The least kinetic energy at given moments

A state of a particle in two dimensions has ⟨r²⟩ = 19/26, ⟨r⁴⟩ = 1, ⟨r⁶⟩ = 51/26, ⟨r⁸⟩ = 129/26 and ⟨r¹⁰⟩ = 795/52. Bound the least possible value T of ‖∇ψ‖² for such a state, with ‖ψ‖ = 1.

Bounds are rounded outwards (lower ones down, upper ones up). Gaps and percentages come from the rounded numbers as printed.

Every real W(r) gives T ≥ ⟨div W − W²⟩, where div W = W′ + W/r. For W = ΣaᵢWᵢ that is a·b − a·Ma, with bᵢ = ⟨div Wᵢ⟩ and Mᵢⱼ = ⟨WᵢWⱼ⟩, and it is largest at Ma = b/2.

Take W₁ = r:
  b₁ = 2
  M₁₁ = ⟨r²⟩ = 19/26
The best field is W = 26r/19, so T ≥ ((26/19)·2)/2 = 26/19 > 1.368421.

Add W₂ = r³:
  b₂ = ⟨4r²⟩ = 38/13
  M₁₂ = ⟨r⁴⟩ = 1
  M₂₂ = ⟨r⁶⟩ = 51/26
The best field is W = 46r³/293 + 338r/293, so T ≥ ((338/293)·2 + (46/293)·(38/13))/2 = 5268/3809 > 1.383040.

Add W₃ = r⁵:
  b₃ = ⟨6r⁴⟩ = 6
  M₁₃ = ⟨r⁶⟩ = 51/26
  M₂₃ = ⟨r⁸⟩ = 129/26
  M₃₃ = ⟨r¹⁰⟩ = 795/52
The best field is W = −212r⁵/6497 + 1834r³/6497 + 6950r/6497, so T ≥ ((6950/6497)·2 + (1834/6497)·(38/13) − (212/6497)·6)/2 > 1.384402.

The given moments are those of ψ = (1 + r²/2)φ with φ = e^(−r²), as follows from ⟨rⁿ⁺²⟩/⟨rⁿ⟩ = (n + 2)/4 under φ². In those averages
  norm = ⟨r⁴/4 + r² + 1⟩ = 1/8 + 1/2 + 1 = 13/8
  kinetic = ⟨r⁶ + 2r⁴ + r²⟩ = 3/4 + 1 + 1/2 = 9/4
so T ≤ (9/4)/(13/8) = 18/13 < 1.384616.

So 1.384402 ≤ T ≤ 1.384616, a gap of 0.015% of the upper bound. The successive lower bounds 1.368421, 1.383040 and 1.384402 reach 98.8%, 99.89% and 99.985% of it.